Klein–Gordon levels of a spinless particle in the Pöschl–Teller well, from both sides

In the continuum in two dimensions (ħ = c = 1, unit mass), (E − V)²ψ = (1 − ∇²)ψ with V = −0.4 sech²(0.1r). Bound the lowest positive E for m = 0, |m| = 1 and |m| = 2. Errors are relative to the binding energy 1 − E.

Bounds are rounded outwards (lower ones down, upper ones up). Errors come from the printed numbers.

In each sector, and for any φ(r), completing a square gives 1 − ∇² ≥ M = 1 + φ′ + (2|m| + 1)φ/r − φ². A solution needs (E − V)² ≥ M somewhere, and V ≤ 0, so E ≥ inf L with L = V + √M. From above, a trial energy E < 1 is at or above the level once ⟨(E − V)²⟩ ≥ 1 + ⟨p²⟩ in some state, so any reduced radial function u gives E ≤ ⟨V⟩ + √(1 + ⟨p²⟩ − ⟨V²⟩ + ⟨V⟩²). From a simple start, and with coefficients from convex optimization, each step adds the term that does best and can be rounded and proved in interval arithmetic, with near ties going to the shorter formula. A few of the others, picked by rank, are compared with it, using unrounded and uncertified optima. The tables give L at a few radii, the lower bound's error, and the time to round and prove it. Errors are measured from the middle of a validated node count's interval.

Take m = 0.
1. With φ = 0.2, M = 0.2/r + 0.96 and L ≥ 0.643, tightest at r ≈ 2.4.
2. Adding r/(100 + r²) removes 88% of the error. That gain would be 94% as large with r/√(100 + r²) and 34% with 1/(1 + r). The constant drops out. With φ = 8.6r/(100 + r²), M = 1 + 17.2/(100 + r²) − 91.16r²/(100 + r²)² and L ≥ 0.677, tightest at r ≈ 3.5.
3. Adding r/√(100 + r²) removes 78% of the error. That gain would be 80% as large with r/(25 + r²) and under 1% with e^(−r). With φ = 1.2r/(100 + r²) + 0.729r/√(100 + r²), M = 1 + 1.458/√(100 + r²) + 2.4/(100 + r²) − 0.531441r²/(100 + r²) − 2.4786r²/(100 + r²)^(3/2) − 3.84r²/(100 + r²)² and L ≥ 0.68048, tightest at r ≈ 3.2.
4. Adding r/√(25 + r²) removes 72% of the error. That gain would be 92% as large with r/(25 + r²) and under 1% with e^(−r). With φ = 1.9r/(100 + r²) + 0.78r/√(100 + r²) − 0.0626r/√(25 + r²), φ′ + φ/r = 380/(100 + r²)² + 0.78(200 + r²)/(100 + r²)^(3/2) − 0.0626(50 + r²)/(25 + r²)^(3/2) and L ≥ 0.68118, tightest at r ≈ 0 and 4.2.
A node count gives 0.68144686 < E < 0.68144688.
step | L(0.3) | L(1.4) | L(2.9) | L(4.9) | L(8) | error | time
1 | 0.876 | 0.658 | 0.646 | 0.683 | 0.769 | 12% | 20 ms
2 | 0.6825 | 0.6808 | 0.6775 | 0.6807 | 0.7187 | 1.4% | 50 ms
3 | 0.68155 | 0.68118 | 0.68052 | 0.68167 | 0.69094 | 0.30% | 0.1 s
4 | 0.68119 | 0.68131 | 0.68132 | 0.68128 | 0.68527 | 0.084% | 0.4 s
u = √r e^(−0.29r) has ⟨p²⟩ = 0.0841, ⟨V⟩ ≈ −0.34649 and ⟨V²⟩ ≈ 0.12360, so the root is about 1.03950 and E ≤ 0.694 (3.9%). u = √r e^(−0.856√(r² + 100)) has ⟨p²⟩ ≈ 0.076828551, ⟨V⟩ ≈ −0.355478480 and ⟨V²⟩ ≈ 0.127978149, so the root is about 1.036925914 and E ≤ 0.68144744 (0.00018%). The Schrödinger level, near 0.68293 with its rest mass, is too high by about 0.47%.

Take |m| = 1.
1. With φ = 0.4, M = 1.2/r + 0.84 and L ≥ 0.723, tightest at r ≈ 4.5.
2. Adding r e^(−0.05r) removes 92% of the error. That gain would be 90% as large with r/(400 + r²). The constant drops out. With φ = 0.0955r e^(−0.05r), M = 1 + 0.382e^(−0.05r) − 0.004775r e^(−0.05r) − 0.00912025r²e^(−0.1r) and L ≥ 0.7528, tightest at r ≈ 4.2.
3. Adding r/(10 + r) removes 34% of the error. That gain would be 30% as large with r/(100 + r²). With φ = 0.14r e^(−0.05r) − 0.521r/(10 + r), M = 1 + 0.56e^(−0.05r) − 0.007r e^(−0.05r) − 0.0196r²e^(−0.1r) − 2.084/(10 + r) + 0.14588r²e^(−0.05r)/(10 + r) + 0.521r/(10 + r)² − 0.271441r²/(10 + r)² and L ≥ 0.7537, tightest at r ≈ 3.6 and 15.
A node count gives 0.75546557 < E < 0.75546558.
step | L(1) | L(2.9) | L(4.7) | L(6.8) | L(10) | error | time
1 | 1.032 | 0.752 | 0.723 | 0.748 | 0.812 | 13% | 20 ms
2 | 0.7661 | 0.7548 | 0.7531 | 0.7574 | 0.7633 | 1.1% | 50 ms
3 | 0.7588 | 0.7542 | 0.7544 | 0.7575 | 0.7591 | 0.72% | 90 ms
u = r^(3/2) e^(−0.38r) has ⟨p²⟩ = 0.1444, ⟨V⟩ ≈ −0.30309 and ⟨V²⟩ ≈ 0.09680, so the root is about 1.06746 and E ≤ 0.7644 (3.7%). u = r^(3/2) e^(−0.844√(r² + 100)) has ⟨p²⟩ ≈ 0.143222456, ⟨V⟩ ≈ −0.312463311 and ⟨V²⟩ ≈ 0.100382541, so the root is about 1.067929415 and E ≤ 0.75546611 (0.00022%).

Take |m| = 2.
1. With φ = 0.4, M = 2/r + 0.84 and L ≥ 0.797, tightest at r ≈ 5.5.
2. Adding r e^(−0.5r) removes 87% of the error. That gain would be 91% as large with r/(400 + r²). With φ = 0.56 − 0.464r e^(−0.5r), M = 2.8/r + 0.6864 − 2.784e^(−0.5r) + 0.75168r e^(−0.5r) − 0.215296r²e^(−r) and L ≥ 0.8191, tightest at r ≈ 3.1 and 6.8.
3. Adding r/(400 + r²) removes 82% of the error. That gain would be 97% as large with r e^(−0.05r). With φ = 0.27 − 0.2057r e^(−0.5r) + 15.86r/(400 + r²), M = 1.35/r + 0.9271 − 1.2342e^(−0.5r) + 0.213928r e^(−0.5r) + 95.16/(400 + r²) − 8.5644r/(400 + r²) − 0.04231249r²e^(−r) + 6.524804r²e^(−0.5r)/(400 + r²) − 283.2596r²/(400 + r²)² and L ≥ 0.82176, tightest at r ≈ 3.6, 6.8 and 21.
A node count gives 0.82234133 < E < 0.82234134.
step | L(2) | L(4.3) | L(6.2) | L(8.5) | L(10) | error | time
1 | 0.972 | 0.808 | 0.800 | 0.828 | 0.852 | 14% | 20 ms
2 | 0.8398 | 0.8215 | 0.8196 | 0.8226 | 0.8307 | 1.8% | 80 ms
3 | 0.8373 | 0.82195 | 0.82184 | 0.82227 | 0.82324 | 0.33% | 0.2 s
u = r^(5/2) e^(−0.44r) has ⟨p²⟩ = 0.1936, ⟨V⟩ ≈ −0.26135 and ⟨V²⟩ ≈ 0.07391, so the root is about 1.08995 and E ≤ 0.8286 (3.5%). u = r^(5/2) e^(−0.824√(r² + 100)) has ⟨p²⟩ ≈ 0.197631617, ⟨V⟩ ≈ −0.270432899 and ⟨V²⟩ ≈ 0.076597879, so the root is about 1.092779800 and E ≤ 0.8223470 (0.0032%).

Without the node counts, the best bounds above put the steps from one of these levels to the next between 0.0722 and 0.0743, and between 0.0662 and 0.0687.